Bounds from concavity in the attractive Hubbard model on a chain with four-rings and four sites per cell at n = 3/4

Spin-½ electrons move on an infinite one-dimensional lattice with sites A, B, C and D in each cell. Each cell's bonds, with the far end's cell offset in brackets, are of four types:
  α: A–D
  β: B–D, C–D
  γ: A–A(1)
  δ: D–D(1)
Coordination numbers are 3 for A, 1 for B and C, and 5 for D.

  H = −Σ_bonds t T_ij + Σ_sites U d_i,

with T_ij = Σ_σ (c†_iσ c_jσ + h.c.), n_i = n_i↑ + n_i↓ and d_i = n_i↑ n_i↓. Here t = 1 and U = −4. There are n = 3/4 electrons per site, or 3 per cell, and e is the ground-state energy per site. What do energy bounds at other values of U prove about w = ⟨∂H/∂U⟩ per site, in any ground state at U = −4?

Bounds on e and w are rounded outwards (lower ones down, upper ones up). Gaps come from the printed numbers.

Here w = 0.25⟨d_i on A⟩ + 0.5⟨d_i on B and C⟩ + 0.25⟨d_i on D⟩, averaged over equivalent terms. The ground state at U = −4 is a trial state at any other U, so e(U) ≤ e(−4) + (U + 4)w. A lower bound at a larger U therefore limits w from below, and one at a smaller U from above.

Lower bounds come from Anderson's argument. In a symmetry-averaged state equivalent terms have equal means, so one cell of H − μ Σ n_i has the same mean as any cluster operator h with the same total coefficient for each type of term. That mean is at least the lowest level of h over all particle numbers, or the sum of these if several clusters share h. The equivalent sites are B ~ C. The coefficients are optimized on the sites A0 B0 D0 A1 (I) and B0 C0 D0 D1 (II), and then on A0 D0 A1 B1 C1 D1 A2 D2, there with T_ij and S_i·S_j allowed on further pairs (S_i the spin at i), in 5 s a point. Sites are named by position, so B1 is site B of cell 1. Upper bounds are from matrix-product states of bond dimension up to 56. The gap between the two is given relative to the energy that the upper bound gains over uncorrelated sites, filled at random so as to minimize just the on-site terms.

At U = −4, with sites numbered from 1 as listed, the coefficients on four sites, at μ = −2.05, round to
  h on I = −T_13 − 0.05 T_23 − T_14 − 3.84 d_1 − 0.16 d_4 − 0.16 d_2 − 0.37 d_3 + 1.96 n_1 + 0.09 n_4 + 0.09 n_2 + 0.2 n_3.
  h on II = −1.95(T_13 + T_23)/2 − T_34 − 7.84(d_1 + d_2)/2 − 4.54 d_3 + 0.91 d_4 + 4.01(n_1 + n_2)/2 + 2.4 n_3 − 0.55 n_4.
With 0, 1, 2, … electrons the lowest levels are about 0.00, −0.63, −1.890, −1.84, −1.897, −1.82, −1.847, −0.52, 0.15 on I; 0.00, −0.92, −1.868, −1.866, −1.867, −1.80, −1.846, −0.56, 0.25 on II. The proved minima give e ≥ [−1.8970 − 1.8677 − 2.05 × 3]/4 ≥ −2.479. A separate certificate, not shown, has less rounded coefficients, and its own minima over all particle numbers give −2.478.

At U = −8, the coefficients on four sites, at μ = −4.04, round to
  h on I = −T_13 − 0.05 T_23 − T_14 − 7.38 d_1 − 0.62 d_4 − 0.02 d_2 − 1.11 d_3 + 3.72 n_1 + 0.32 n_4 + 0.02 n_2 + 0.56 n_3.
  h on II = −1.95(T_13 + T_23)/2 − T_34 − 15.98(d_1 + d_2)/2 − 7.64 d_3 + 0.75 d_4 + 8.06(n_1 + n_2)/2 + 3.91 n_3 − 0.43 n_4.
The levels are about 0.00, −0.11, −1.285, −1.269, −1.289, −1.261, −1.257, −0.03, 0.11 on I; 0.00, −0.67, −1.227, −1.221, −1.220, −1.179, −1.201, −0.37, 0.21 on II. The proved minima give e ≥ [−1.2890 − 1.2268 − 4.04 × 3]/4 ≥ −3.659. A separate certificate with less rounded coefficients gives −3.658.

The table's other lower bounds, including all those on 8 sites, come from separate certificates that are not shown. Unless stated otherwise, what follows uses the better lower bound in each row.
U | lower bound, 4 sites | lower bound, 8 sites | upper bound | uncorrelated sites | gap
−16 | −6.367 | −6.198 | – | – | –
−12 | −4.976 | −4.763 | – | – | –
−8 | −3.658 | −3.386 | −3.338 | −3.000 | 14%
−6 | −3.045 | −2.743 | – | – | –
−4 | −2.478 | −2.156 | −2.074 | −1.500 | 14%
−3 | −2.217 | −1.890 | – | – | –
−2 | −1.973 | −1.648 | −1.558 | −0.750 | 11%
−1 | −1.753 | −1.433 | – | – | –
0 | −1.570 | −1.249 | – | – | –

The chords from U = −4 are:
  to −16: w ≤ (−2.074 + 6.198)/12 ≤ 0.344
  to −12: w ≤ (−2.074 + 4.763)/8 ≤ 0.337
  to −8: w ≤ (−2.074 + 3.386)/4 ≤ 0.328
  to −6: w ≤ (−2.074 + 2.743)/2 ≤ 0.335
  to −3: w ≥ (−1.890 + 2.074) ≥ 0.184
  to −2: w ≥ (−1.648 + 2.074)/2 ≥ 0.213
  to −1: w ≥ (−1.433 + 2.074)/3 ≥ 0.213
  to 0: w ≥ (−1.249 + 2.074)/4 ≥ 0.206
So 0.213 ≤ w ≤ 0.328, from U = −1 and −8. The trial state has 0.284 (uncertified). With four sites the range is 0.126 to 0.358. The short chord to −3 is not the best, and over so small a step the gap 0.082 amounts to 0.082 in w.

At U = −8 the best chords go to −6 and −12: w ≥ (−2.743 + 3.338)/2 ≥ 0.297 and w ≤ (−3.338 + 4.763)/4 ≤ 0.357, against 0.338 in the trial state.
At U = −2 the best chords go to 0 and −6: w ≥ (−1.249 + 1.558)/2 ≥ 0.154 and w ≤ (−1.558 + 2.743)/4 ≤ 0.297, against 0.229 in the trial state.
These two ranges overlap, so they do not prove that w changes at all. Concavity also fills in the table: e(−3.5) is at least the average of −2.156 and −1.890, so at least −2.023, and at most −2.074 + 0.5 × (0.328) ≤ −1.910.